Free energy of the spin-1 Ising antiferromagnet in a field on the honeycomb lattice

The infinite honeycomb lattice has sites A and B in each cell (x,y). The bonds are A–B, A–B(−1,0), A–B(0,−1) and their translates, where a bare letter means cell 0. Each site has a spin σ = +1, 0 or −1. The Boltzmann weight has a factor (2/3)^(σᵢσⱼ) for each bond and 2^σᵢ for each site. Z sums these weights on a box of N sites with free boundaries. Bound p = lim (ln Z)/N, which is −βf per site.

Bounds are rounded outwards (lower ones down, upper ones up). Gaps and percentages come from the printed numbers.

Give the states +, 0, − independent probabilities (9/19, 6/19, 4/19) on every site. By Gibbs–Bogoliubov, p is at least any state's entropy plus its mean log weight, here 1.0460 + 0.1039 ln(2/3) + (5/19) ln 2, so p ≥ 1.1862.

Order the sites by y, then x, then letter, and write the weight as a product of one factor W per site, which depends on that site and on a few earlier ones, its shield. Summing over the last site turns its W into a number R(shield), and so on backwards, so each site multiplies Z by between min R and max R. Moving a positive factor from some sites in one W to their translates in another leaves p unchanged, and can make R more even. Each site is numbered 0, and its shield 1, 2, … is the first k of its list, but always includes those before the semicolon, with which it interacts.
A: B(−1,0), B(0,−1); B(1,−1), B(2,−1), B(3,−1), B(−2,0)
B: A; B(1,−1), B(−1,0), B(2,−1), B(3,−1), B(−2,0)

With nothing moved, only the sites that interact with site 0 matter.
A: W = (2/3)^(σ₀σ₁ + σ₀σ₂) · 2^σ₀, so R(++) = 8/9 + 1 + 9/8 = 217/72, R(+0) = R(0+) = 4/3 + 1 + 3/4 = 37/12, R(+−) = R(00) = R(−+) = 2 + 1 + 1/2 = 7/2, R(0−) = R(−0) = 3 + 1 + 1/3 = 13/3, R(−−) = 9/2 + 1 + 2/9 = 103/18.
B: W = (2/3)^(σ₀σ₁) · 2^σ₀, so R(+) = 4/3 + 1 + 3/4 = 37/12, R(0) = 2 + 1 + 1/2 = 7/2, R(−) = 3 + 1 + 1/3 = 13/3.
Hence 217/72 × 37/12 ≤ e^(2p) ≤ 103/18 × 13/3, and 1.114 ≤ p ≤ 1.606.

At k = 1, move factors from 1 of B to 0 of A; 1 of A to 0 of B and 2 of A to 0 of B.
A: W = (2/3)^(σ₀σ₁ + σ₀σ₂) · 2^σ₀ · (20/19)^(σ₀²) · (15/13)^(σ₁ + σ₂) · (9/10)^σ₀, so R(++) = 1.121 + 1.331 + 1.752 = 4.204, R(+0) = R(0+) = 1.457 + 1.154 + 1.012 = 3.623, R(+−) = R(00) = R(−+) = 1.895 + 1 + 0.585 = 3.480, R(0−) = R(−0) = 2.463 + 0.867 + 0.338 = 3.668, R(−−) = 3.202 + 0.751 + 0.195 = 4.148.
B: W = (2/3)^(σ₀σ₁) · 2^σ₀ · (19/20)^(σ₁²) · (13/15)^(2σ₀) · (10/9)^σ₁, so R(+) = 1.057 + 1.056 + 1.054 = 3.167, R(0) = 1.502 + 1 + 0.666 = 3.168, R(−) = 1.927 + 0.855 + 0.379 = 3.161.
Hence, rounding outwards, 3.479 × 3.161 ≤ e^(2p) ≤ 4.205 × 3.168, and 1.198 ≤ p ≤ 1.295.

At k = 2, move factors from 1 of A to 0 of B; 2 of A to 0 of B; 1,2 of A to 0,2 of B and 1 of B to 0 of A.
A: W = (2/3)^(σ₀σ₁ + σ₀σ₂) · 2^σ₀ · (19/20)^(σ₁² + σ₂²) · (11/12)^(σ₁σ₂) · (8/7)^(−σ₀ + σ₁ + σ₂), so R(++) = 0.840 + 1.081 + 1.389 = 3.310, R(+0) = R(0+) = 1.2667 + 1.0857 + 0.9306 = 3.283, R(+−) = R(−+) = 1.7230 + 0.9845 + 0.5626 ≈ 3.270, R(00) = 1.750 + 1 + 0.571 = 3.321, R(0−) = R(−0) = 2.182 + 0.831 + 0.317 = 3.330, R(−−) = 2.494 + 0.633 + 0.161 = 3.288.
B: W = (2/3)^(σ₀σ₁) · 2^σ₀ · (20/19)^(2σ₀²) · (12/11)^(σ₀σ₂) · (7/8)^(2σ₀ − σ₁), so R(++) = 3.690, R(+0) = 3.676, R(+−) = 3.681, R(0+) = 3.514, R(00) = 3.420, R(0−) = 1.5553 + 1 + 0.7894 ≈ 3.345, R(−+) = 2.429 + 0.875 + 0.387 = 3.691, R(−0) = 3.524, R(−−) = 3.377.
Hence, rounding outwards, 3.270 × 3.344 ≤ e^(2p) ≤ 3.330 × 3.692, and 1.195 ≤ p ≤ 1.255.

Next, arbitrary moved factors are optimized for each side separately, the lower one by a local search. The upper bound is then the Markov entropy decomposition, which replaces the entropy per site by that of a site given its shield. Gaps are relative to Δ = p − 1.0986, the gain over uniformly random states, which is 0.136 at the midpoint of the best bounds.
k | shield states | p ≥ | p ≤ | gap/Δ | time
1 | 12 | 1.208 | 1.265 | 42% | 0.08 s
2 | 18 | 1.227 | 1.242 | 11% | 0.09 s
3 | 54 | 1.2332 | 1.2368 | 2.6% | 0.1 s
4 | 162 | 1.23467 | 1.23499 | 0.24% | 0.1 s
5 | 486 | 1.23473 | 1.23496 | 0.17% | 0.3 s
6 | 1,458 | 1.234823 | 1.234846 | 0.017% | 3 s

Adding B(2,−1) for A and B(2,−1) for B at k = 4 divides the gap by 11, while adding B(3,−1) for A and B(3,−1) for B at k = 5 removes 28% of it. The Bethe approximation, 1.23471, lies 0.083% of Δ below the best lower bound. At k = 5, the upper bound is 1.606 with nothing moved, 1.2649 with one-site factors, 1.23513 with pairs and 1.23496 with triples, as with all factors.

The local distribution that attains the k = 6 upper bound has, uncertified, ⟨σᵢσⱼ⟩ = −0.112 and ⟨σᵢ⟩ = 0.229, against 0.069 and 0.263 in the product state. With the weight 2^(σᵢ) changed to w^(σᵢ), the bounds on p are these.
w | product state ≥ | k = 5 ≥ | k = 5 ≤
5/4 | 1.107 | 1.16338 | 1.16377
3/2 | 1.128 | 1.18237 | 1.18271
5/3 | 1.146 | 1.19836 | 1.19866
2 | 1.186 | 1.23473 | 1.23496
5/2 | 1.251 | 1.29419 | 1.29434
3 | 1.316 | 1.354932 | 1.355024
5 | 1.558 | 1.581900 | 1.581918